Weighted Anderson clusters for a spin-(2, ½) Heisenberg strip with two sites, one triangle and one square per cell

Each cell n ∈ ℤ has spins aₙ and bₙ of lengths 2 and ½ (ħ = 1), and

H = Σₙ [aₙ·bₙ + aₙ·aₙ₊₁ + aₙ·aₙ₊₂ + bₙ·bₙ₊₁].

Bound the ground-state energy per cell, e, by sharing each coupling among its copies in a finite cluster, equally and then optimally.

Gaps come from the printed, rounded bounds.

If the translates of K add up to H, then e is at least K's lowest level. All bounds are verified and rounded outwards. On the consecutive sites b₁, a₂, b₂, a₃, b₃, a₄ (written b₁…a₄), equal shares give

K = (1/2) (a₂·b₂ + a₃·b₃ + a₂·a₃ + a₃·a₄ + b₁·b₂ + b₂·b₃) + a₂·a₄.

The lowest sectors of K begin at −7.9703 for total spin ½ (16 multiplets), −7.726 for 3/2 (29), −7.061 for 5/2 (33) and −5.602 for 7/2 (28). So e ≥ −7.971.

The lowest multiplet has ⟨a₂·b₂⟩ = −1.01 and ⟨a₃·b₃⟩ = −1.46; ⟨a₂·a₃⟩ = −1.42 and ⟨a₃·a₄⟩ = −1.36; ⟨b₁·b₂⟩ = −0.52 and ⟨b₂·b₃⟩ = −0.19. To first order, moving part of a positive coupling to a copy with a higher mean raises the level. Optimizing and rounding gives

K = 0.9 a₂·b₂ + 0.1 a₃·b₃ + 0.5 a₂·a₃ + 0.5 a₃·a₄ + a₂·a₄ + 0.4 b₁·b₂ + 0.6 b₂·b₃.

The lowest sectors of K begin at −7.8592 for total spin ½, −7.770 for 3/2, −7.394 for 5/2 and −6.460 for 7/2. So e ≥ −7.860.

Matrix-product states of bond dimension χ give e ≤ −5.627 (χ = 2), −5.878 (χ = 4), −6.038 (χ = 8), −6.151 (χ = 16), −6.407 (χ = 32) and −6.432 (χ = 48). For 6 of the 8 clusters tried, picked by their results, the table has the lower bound with equal shares, that level's total spin, and the bound with optimized shares. A gap is the distance to −6.432 as a fraction of |e| ≈ 6.432.

cluster | spins | states | equal shares | total spin | gap | optimized | gap | time
a₁…a₃ | 5 | 500 | −7.916 | 1 | 23% | −7.897 | 23% | 0.03 s
a₁…b₃ | 6 | 1000 | −7.637 | 3/2 | 19% | −7.595 | 18% | 0.03 s
b₁…b₄ | 7 | 2000 | −7.729 | 1 | 20% | −7.590 | 18% | 0.1 s
a₁…a₄ | 7 | 5000 | −8.191 | ½ | 27% | −7.365 | 15% | 0.2 s
a₁…b₄ | 8 | 10000 | −8.250 | 0 | 28% | −7.337 | 14% | 0.4 s
b₁…b₅ | 9 | 20000 | −8.229 | ½ | 28% | −7.330 | 14% | 1 s

So −7.330 ≤ e ≤ −6.432. The lower bound comes from the row b₁…b₅, by a separate certificate that is not printed. On b₁…b₄ optimizing gains 0.139. With the rest kept equal, reweighting aₙ·bₙ alone recovers 69% of the unrounded gain; aₙ·aₙ₊₁ alone, under 0.1%; bₙ·bₙ₊₁ alone, 67% (separate gains need not add up).

On b₁…b₅, the rounded shares below, listed from left to right, prove e ≥ −7.331. This cluster's −7.330 in the table above uses the shares before rounding. At the optimum, some state of the lowest level gives all copies of a term one mean. The means are uncertified.

term | copies' means at equal shares | new shares | common mean at the optimum | trial state
aₙ·bₙ | −1.09, −1.28, −1.27, −1.18 | 0.2, 0.32, 0.33, 0.15 | −1.228 | −1.281
aₙ·aₙ₊₁ | −4.29, 3.57, −4.28 | 0.25, 0.5, 0.25 | −0.872 | −1.231
aₙ·aₙ₊₂ | −5.13, −5.11 | 0.51, 0.49 | −5.049 | −3.812
bₙ·bₙ₊₁ | −0.33, −0.37, 0.16, −0.41 | 0.1, 0.33, 0.29, 0.28 | −0.180 | −0.108

With coupling J on bₙ·bₙ₊₁, the cluster b₁…a₄ has these rounded best shares. The upper bounds use χ ≤ 16.

J | equal-share bound | shares of aₙ·bₙ | aₙ·aₙ₊₁ | bₙ·bₙ₊₁ | e ≥ | e ≤
0.25 | −7.736 | 0.92, 0.08 | 0.52, 0.48 | 0.04, 0.21 | −7.659 | −6.104
0.5 | −7.806 | 1, 0 | 0.5, 0.5 | 0.25, 0.25 | −7.726 | −6.116
1.5 | −8.159 | 1, 0 | 0.5, 0.5 | 0.75, 0.75 | −8.033 | −6.203
2 | −8.362 | 1, 0 | 0.5, 0.5 | 1, 1 | −8.217 | −6.277